A strict-correlation bound on the ground state of five electrons hopping on 9 sites of a diamond lattice

A finite lattice model has five spin-polarized electrons, at most one per site. With coordinates in units of 1/√3, the sites are A (2,1,0), B (0,3,0), C (1,0,1), D (3,2,1), E (1,4,1), F (0,1,2), G (2,3,2), H (0,5,2), J (1,6,3). The Coulomb pair energy 120/r is rounded to w = 120, 73, 63, 52, 48, 42, 40, 35, 33 at squared distances r² = 1, 8/3, 11/3, 16/3, 19/3, 8, 9, 35/3, 40/3. An attraction −w to each of E, G and H (−170 on the site itself) gives the rounded site energies v = A −178, B −266, C −155, D −241, E −410, F −188, G −363, H −363, J −256. With n_i counting the particles on site i, the Hamiltonian is Ĥ = T + Σ v_i n_i + W, where W is the total repulsion and T hops with amplitude −t = −5 along the bonds AC, AD, BE, CF, DG, EG, EH, HJ. E₀ is its lowest eigenvalue.

Bounds are rounded outwards (lower ones down, upper ones up). Gaps come from the printed numbers.

The pair energies are
   B   C   D   E   F   G   H   J
A 73 120 120  63  73  73  42  35
B     63  63 120  73  73  73  48
C         73  52 120  63  40  33
D             73  63 120  48  42
E                 63 120 120  73
F                     73  52  40
G                         73  63
H                            120

Upper bounds. Without hopping, the best configuration (list of occupied sites) is CEGHJ, with repulsion 52 + 63 + 40 + 33 + 120 + 120 + 73 + 73 + 63 + 120 = 757 and site energy −1547, so E₀ ≤ −790. A trial vector from diagonalizing 126 states gives E₀ ≤ −797.199, with ⟨n⟩ = A 0.33, B 0.02, C 0.55, D 0.05, E 0.98, F 0.09, G 0.99, H 1.00, J 1.00 (rounding makes them total 5.01). Gaps are relative to the 7.199 that hopping gains.

Lower bounds. For any potential u, Ĥ = (T + Σ (v_i + u_i) n_i) + (W − Σ u_i n_i). The first part describes free fermions, and is at least the sum of its lowest filled levels, which are rounded down here. The second is classical, and is at least its minimum over the 126 configurations.
1. Take u = 0. The filled levels sum to −411.213 − 363.220 − 362.181 − 265.826 − 255.767 = −1658.207. The classical minimum is 603, at BCDHJ. So E₀ ≥ −1055.207 (gap 3584%).
2. Take u = −v, which leaves bare hopping. The filled levels sum to −10.000 − 8.091 − 5.000 − 3.091 + 0.000 = −26.182. The classical minimum is 757 − 1547 = −790, at CEGHJ. So E₀ ≥ −816.182 (gap 264%).
3. Take the mean field of the trial occupations, Σ_{j≠i} w_ij ⟨n_j⟩, rounded and shifted: u = (49, 137, 0, 125, 131, 79, 84, 112, 48). The filled levels sum to −284.546 − 274.672 − 250.682 − 207.422 − 156.459 = −1173.781. The classical minimum is 622 − 501 = 121, at BDFHJ. So E₀ ≥ −1052.781 (gap 3550%).
4. Maximize over u, which is Kohn–Sham theory with the strictly correlated functional, and round: u = (25, 114, 0, 90, 238, 40, 193, 166, 82). The filled levels sum to −198.979 − 176.633 − 172.888 − 167.209 − 160.994 = −876.703. The classical minimum is 782 − 704 = 78, at AEGHJ (tied with BDEGJ, BDGHJ, CEGHJ, DEFGH, DEFHJ and EFGHJ). So E₀ ≥ −798.703 (gap 21%).

Before u is rounded, mixtures of the free ground states and of the classical minima share one density, A 0.35, B 0.06, C 0.51, D 0.13, E 0.94, F 0.08, G 0.94, H 1.00, J 1.00 (uncertified; rounding makes them total 5.01). The determinant of the filled levels is itself a trial state, with energy at most −794.9. The gap of 1.504 has two sources: the trial vector lies 0.766 above step 4's sum of levels and 0.738 above its classical minimum. Eight of the vector's likeliest configurations are
configuration | repulsion W | Σu | W − Σu above its minimum | probability
CEGHJ | 757 | 679 | 0 | 0.529
AEGHJ | 782 | 704 | 0 | 0.317
EFGHJ | 797 | 719 | 0 | 0.085
DEGHJ | 852 | 769 | 5 | 0.035
BCGHJ | 649 | 555 | 16 | 0.010
CDEHJ | 674 | 576 | 20 | 0.0083
ABGHJ | 673 | 580 | 15 | 0.0067
DEFHJ | 694 | 616 | 0 | 0.0036

Changing the hopping, with u optimized anew and each gap relative to that hopping's gain:
t | E₀ ≥, with u = 0 | E₀ ≥, best u | E₀ ≤ | gap
2 | −1055.1 | −792.141 | −791.878 | 14%
5 | −1055.3 | −798.703 | −797.199 | 21%
8 | −1055.6 | −806.93 | −803.77 | 23%
20 | −1058.4 | −846.22 | −838.27 | 16%
80 | −1216.4 | −1114.50 | −1089.81 | 8.2%
200 | −1806.1 | −1729.63 | −1701.38 | 3.1%